Certifying the spin gap of a C₉H₉ radical with one hexagon in the Pariser–Parr–Pople model

The molecule is C₉H₉, with the SMILES [CH2]C1=CC(=C)C=CC1=C. Its nine carbons, numbered in that order, have one π orbital each, and the nine bonds are 1–2–3–4–5, 6–7–8–9, 2–8 and 4–6. The Hamiltonian is H = −t Σ hᵢⱼ + U Σ nᵢ↑nᵢ↓ + Σ Vᵢⱼ(nᵢ − 1)(nⱼ − 1), where hᵢⱼ = Σσ (c†ᵢσ cⱼσ + h.c.) hops along a bond. Here t = 2.4 eV and U = 8 eV. The geometry is idealized as flat, with bonds of 1.4 Å, regular rings and radial bonds from the rings. The last sum has each pair of atoms once. At r Å apart, Vᵢⱼ is the screened form U/(2√(1 + 0.6117r²)) rounded to 0.01 eV, which at the shortest distances gives 2.70 eV at 1.40 Å, 1.87 eV at 2.42 Å and 1.66 eV at 2.80 Å.

For nine π electrons in this finite lattice model, E(S) is the lowest energy with total spin S. Which spin lies lowest, and by how much?

Bounds are rounded outwards (lower ones down, upper ones up). Gaps and percentages come from the rounded numbers.

The Hückel levels are ±5.390, ±3.662, ±2.892, ±1.007 and 0 eV, so nine free electrons leave an open shell, with one in the orbital at 0 eV. That level is spanned by |1⟩ − |3⟩ + |5⟩. Atoms 1, 3, 5, 6 and 8 form one sublattice, against four in the other, so Ovchinnikov's rule suggests S = 1/2. The table has the first four of the five possible spins.

S | multiplets | free electrons | E(S) ≤ (numerical eigenvector)
1/2 | 8,820 | −25.90 | −16.416
3/2 | 5,760 | −23.89 | −15.320
5/2 | 1,215 | −18.10 | −11.679
7/2 | 80 | −10.78 | −6.636

The trial states suggest Δ = E(3/2) − E(1/2) ≈ 1.096 eV, but a positive lower bound on Δ needs a lower bound on E(3/2) above −16.416 eV. We minimize ⟨H⟩ over moments for which ⟨A†B⟩ is a positive semidefinite matrix, and verify the dual solution in interval arithmetic. The sector enters as ⟨A†Z⟩ = 0 for Z = Σnᵢ − 9 and the total Sᶻ − S and S⁺, which annihilate a multiplet's top state. Moments are averaged over particle–hole conjugation. Rung 0 draws A and B from 1, cᵢσ, nᵢ, nᵢ↑nᵢ↓, cᵢ↑cᵢ↓ and the spins Sᵢ, and each later rung adds a family, all together with adjoints, spin-rotated images and i ↔ j.

rung | added | moments | seconds | E(1/2) ≥ | E(3/2) ≥ | Δ ≥ | Δ ≤
0 | – | 306 and 306 | 0.2 | −25.902 | −23.889 | −7.473 | 10.582
1 | nᵢ↓cᵢ↑ on the 9 atoms | 414 and 414 | 0.2 | −18.362 | −16.870 | −0.454 | 3.042
2 | c†c and cc on all 36 pairs (the D, Q and G conditions) | 2808 and 2808 | 44 | −16.781 | −15.538 | 0.878 | 1.461
3 | Sᶻᵢcⱼ↑ + S⁻ᵢcⱼ↓ on the 9 bonds | 3066 and 3066 | 56 | −16.699 | −15.525 | 0.891 | 1.379
4 | nᵢcⱼ↑ on the 9 bonds | 3540 and 3540 | 73 | −16.672 | −15.510 | 0.906 | 1.352
5 | c†ⱼ↓cᵢ↑cᵢ↓ on the 9 bonds | 4206 and 4206 | 88 | −16.644 | −15.494 | 0.922 | 1.324

Rung 2 is the first to prove Δ > 0, and the last bracket is 37% as wide as the expected gap. For the other spins, rung 1 without the condition on S⁺ gives E(S) ≥ −13.105 eV for all S ≥ 5/2. So the ground state is a doublet, as the sublattice count suggested, and these bounds put every other spin at least 0.922 eV higher. The differences of each rung's two lower bounds, 1.492, 1.243, 1.174, 1.162 and 1.150 eV from rung 1 on, are only estimates. At rung 1, a rotation-invariant mixture with only ⟨S²⟩ ≥ 15/4 has 225 moments and gives E(3/2) ≥ −18.548 eV, a loss of 1.678 eV. Keeping Sᶻ = 3/2 but dropping the condition on S⁺ gives −16.870 eV, with no loss at these digits.

Some uncertified moments at rung 5, beside the trial states', are:

moment | S = 1/2, optimum | S = 1/2, trial | S = 3/2, optimum | S = 3/2, trial
⟨Sᶻ₁⟩ | 0.218 | 0.220 | 0.353 | 0.356
⟨Sᶻ₂⟩ | −0.058 | −0.063 | −0.034 | −0.043
⟨Sᶻ₃⟩ | 0.189 | 0.201 | 0.177 | 0.183
⟨Sᶻ₄⟩ | −0.060 | −0.063 | −0.040 | −0.048
⟨Sᶻ₅⟩ | 0.236 | 0.238 | 0.380 | 0.383
⟨Sᶻ₆⟩ | 0.037 | 0.045 | 0.156 | 0.160
⟨Sᶻ₇⟩ | −0.033 | −0.041 | 0.068 | 0.063
⟨Sᶻ₈⟩ | 0.028 | 0.034 | 0.042 | 0.042
⟨h₁₂⟩ | 1.234 | 1.266 | 0.996 | 1.009
⟨h₂₃⟩ | 1.039 | 1.028 | 1.096 | 1.107
⟨h₂₈⟩ | 0.760 | 0.737 | 0.928 | 0.923
⟨h₃₄⟩ | 1.026 | 1.024 | 1.035 | 1.036
⟨h₄₅⟩ | 1.192 | 1.224 | 0.934 | 0.945
⟨h₄₆⟩ | 0.856 | 0.823 | 1.101 | 1.113
⟨h₆₇⟩ | 1.438 | 1.475 | 1.055 | 1.052
⟨h₇₈⟩ | 0.877 | 0.842 | 1.211 | 1.235
electrons per orbital at −2.892 | 1.893 | 1.899 | 1.871 | 1.882
electrons per orbital at −1.007 | 1.683 | 1.707 | 1.032 | 1.027
electrons per orbital at 0.000 | 1.000 | 1.000 | 1.000 | 1.000
electrons per orbital at 1.007 | 0.317 | 0.293 | 0.968 | 0.973
electrons per orbital at 2.892 | 0.107 | 0.102 | 0.129 | 0.118

For the plain Hubbard model on the same graph, in units of t, the first rungs give these lower bounds on Δ.

model | E(1/2) ≤ | E(3/2) ≤ | difference | rung 1 | rung 2
Hubbard, U = 1t | −8.820 | −8.216 | 0.604 | 0.518 | 0.588
Hubbard, U = 2t | −7.223 | −6.754 | 0.469 | 0.204 | 0.401
Hubbard, U = 4t | −4.986 | −4.641 | 0.345 | −0.235 | 0.129